Sharing out the kinetic energy in H₅⁴⁺ as an uneven chain

Nuclei 1–5, each of charge 1, are fixed on the z axis at 0, 1, 1.5, 2.25 and 3.25. An electron in ℝ³, at distances r₁, …, r₅ from them, has H = −½Δ − 1/r₁ − … − 1/r₅ in atomic units. How well do fragments of fewer than 5 nuclei bound its ground energy E from below?

Bounds are rounded outwards (lower ones down, upper ones up). Gaps, and the percentages of them closed, come from the printed bounds.

The point group is C∞v, and no two sites are equivalent. The distances are
site | to 1 | to 2 | to 3 | to 4 | to 5
1 | 0 | 1 | 1.5 | 2.25 | 3.25
2 | 1 | 0 | 0.5 | 1.25 | 2.25
3 | 1.5 | 0.5 | 0 | 0.75 | 1.75
4 | 2.25 | 1.25 | 0.75 | 0 | 1
5 | 3.25 | 2.25 | 1.75 | 1 | 0

If H is an average of Hamiltonians with charges on fewer sites, E is at least the average of their ground energies, since H's ground state is a trial state for each of these fragments. Single atoms do best with charge 5 each and the weights 1/5, 1/5, 1/5, 1/5 and 1/5, which gives E ≥ −12.5. For more sites, a search with linear programs picks weights, and charges in steps of 0.5. Beyond pairs it skips some sets of sites, favouring the most spread out. Pairs are certified in spheroidal coordinates, larger fragments by Birman–Schwinger.

With nearest-neighbour pairs:
−½Δ − 3/r₁ − 3/r₂ (sites 1 apart) ≥ −8.199, weight 1/3
−½Δ − 3/r₃ − 0.5/r₄ (sites 0.75 apart) ≥ −5.158, weight 1/3
−½Δ − 2.5/r₄ − 3/r₅ (sites 1 apart) ≥ −7.324, weight 1/3
The charges add up: (1/3)(3) = 1 on {1}; (1/3)(3) = 1 on {2}; (1/3)(3) = 1 on {3}; (1/3)(0.5) + (1/3)(2.5) = 1 on {4}; (1/3)(3) = 1 on {5}. So E ≥ −(1/3)(8.199) − (1/3)(5.158) − (1/3)(7.324) ≥ −6.894.

With all pairs:
−½Δ − 2.5/r₁ − 2.5/r₃ (sites 1.5 apart) ≥ −5.124, weight 1/5
−½Δ − 2.5/r₁ − 2.5/r₄ (sites 2.25 apart) ≥ −4.335, weight 1/5
−½Δ − 2.5/r₂ − 2.5/r₄ (sites 1.25 apart) ≥ −5.584, weight 1/5
−½Δ − 2.5/r₂ − 2.5/r₅ (sites 2.25 apart) ≥ −4.335, weight 1/5
−½Δ − 2.5/r₃ − 2.5/r₅ (sites 1.75 apart) ≥ −4.784, weight 1/5
The charges add up: (1/5)(2.5) + (1/5)(2.5) = 1 on {1}; (1/5)(2.5) + (1/5)(2.5) = 1 on {2}; (1/5)(2.5) + (1/5)(2.5) = 1 on {3}; (1/5)(2.5) + (1/5)(2.5) = 1 on {4}; (1/5)(2.5) + (1/5)(2.5) = 1 on {5}. So E ≥ −(1/5)(5.124) − (1/5)(4.335) − (1/5)(5.584) − (1/5)(4.335) − (1/5)(4.784) ≥ −4.833.

With triples:
−½Δ − 2/r₁ − 2/r₃ − 1/r₄ (sites 1.5, 2.25, 0.75 apart) ≥ −4.622, weight 1/4
−½Δ − 2/r₁ − 2/r₃ − 2/r₅ (sites 1.5, 3.25, 1.75 apart) ≥ −4.600, weight 1/4
−½Δ − 2/r₂ − 1.5/r₄ − 1/r₅ (sites 1.25, 2.25, 1 apart) ≥ −3.934, weight 1/2
The charges add up: (1/4)(2) + (1/4)(2) = 1 on {1}; (1/2)(2) = 1 on {2}; (1/4)(2) + (1/4)(2) = 1 on {3}; (1/4)(1) + (1/2)(1.5) = 1 on {4}; (1/4)(2) + (1/2)(1) = 1 on {5}. So E ≥ −(1/4)(4.622) − (1/4)(4.600) − (1/2)(3.934) ≥ −4.273.

With quadruples:
−½Δ − 1.5/r₁ − 1/r₂ − 1.5/r₃ − 2/r₅ (sites 1, 1.5, 3.25, 0.5, 2.25, 1.75 apart) ≥ −4.857, weight 2/23
−½Δ − 1.5/r₁ − 1.5/r₂ − 1.5/r₄ − 1/r₅ (sites 1, 2.25, 3.25, 1.25, 2.25, 1 apart) ≥ −4.305, weight 4/23
−½Δ − 2/r₁ − 1.5/r₃ − 1/r₄ − 1/r₅ (sites 1.5, 2.25, 3.25, 0.75, 1.75, 1 apart) ≥ −4.293, weight 7/23
−½Δ − 1.5/r₂ − 0.5/r₃ − 1/r₄ − 0.5/r₅ (sites 0.5, 1.25, 2.25, 0.75, 1.75, 1 apart) ≥ −3.017, weight 1/23
−½Δ − 1.5/r₂ − 1/r₃ − 1/r₄ − 0.5/r₅ ≥ −3.893, weight 3/23
−½Δ − 1.5/r₂ − 1/r₃ − 1/r₄ − 1/r₅ ≥ −4.182, weight 6/23
The charges add up: (2/23)(1.5) + (4/23)(1.5) + (7/23)(2) = 1 on {1}; (2/23)(1) + (4/23)(1.5) + (1/23)(1.5) + (3/23)(1.5) + (6/23)(1.5) = 1 on {2}; (2/23)(1.5) + (7/23)(1.5) + (1/23)(0.5) + (3/23)(1) + (6/23)(1) = 1 on {3}; (4/23)(1.5) + (7/23)(1) + (1/23)(1) + (3/23)(1) + (6/23)(1) = 1 on {4}; (2/23)(2) + (4/23)(1) + (7/23)(1) + (1/23)(0.5) + (3/23)(0.5) + (6/23)(1) = 1 on {5}. So E ≥ −(2/23)(4.857) − (4/23)(4.305) − (7/23)(4.293) − (1/23)(3.017) − (3/23)(3.893) − (6/23)(4.182) ≥ −4.208.

All 5 nuclei together, with 20 Sturmian shells each, give −4.0919 ≤ E ≤ −4.0906 in 2.6 s. Gaps are measured from −4.0906.
fragments | site sets tried | lower | gap/(−E) | previous gap closed | added time
atoms | 5 | −12.5 | 206% | – | –
nearest-neighbour pairs | 4 | −6.894 | 69% | 67% | 0.6 s
all pairs | 10 | −4.833 | 18% | 74% | 0.5 s
triples | 7 | −4.273 | 4.5% | 75% | 12 s
quadruples | 4 | −4.208 | 2.9% | 36% | 18 s

By weight, the chosen pairs are 1.80 apart, against 1.55 over all 10 pairs. Searching again without one pair takes −4.833 to −5.138 for {1,3}, −5.034 for {2,4}, −5.034 for {3,5}, −4.997 for {1,4} and −4.997 for {2,5}. The pair bound lets each fragment choose its own state, with these uncertified moments:
state | ⟨−½Δ⟩ | ⟨1/r⟩ at 1 | ⟨1/r⟩ at 2 | ⟨1/r⟩ at 3 | ⟨1/r⟩ at 4 | ⟨1/r⟩ at 5
{1,3}, charges 2.5, 2.5 | 2.76 | 1.58 | – | 1.58 | – | –
{1,4}, charges 2.5, 2.5 | 2.82 | 1.43 | – | – | 1.43 | –
{2,4}, charges 2.5, 2.5 | 2.92 | – | 1.70 | – | 1.70 | –
{2,5}, charges 2.5, 2.5 | 2.82 | – | 1.43 | – | – | 1.43
{3,5}, charges 2.5, 2.5 | 2.73 | – | – | 1.50 | – | 1.50
all 5 | 1.7 | 0.720 | 1.50 | 1.70 | 1.23 | 0.609
On average they pay 2.81 of kinetic energy for 7.64 of attraction, where the real state pays 1.7 for 5.8.

The nuclei repel by at least 8.568, so the −6.894 from nearest-neighbour pairs, unlike the atoms' bound, puts this geometry above −0.5, the energy of hydrogen and 4 distant bare nuclei.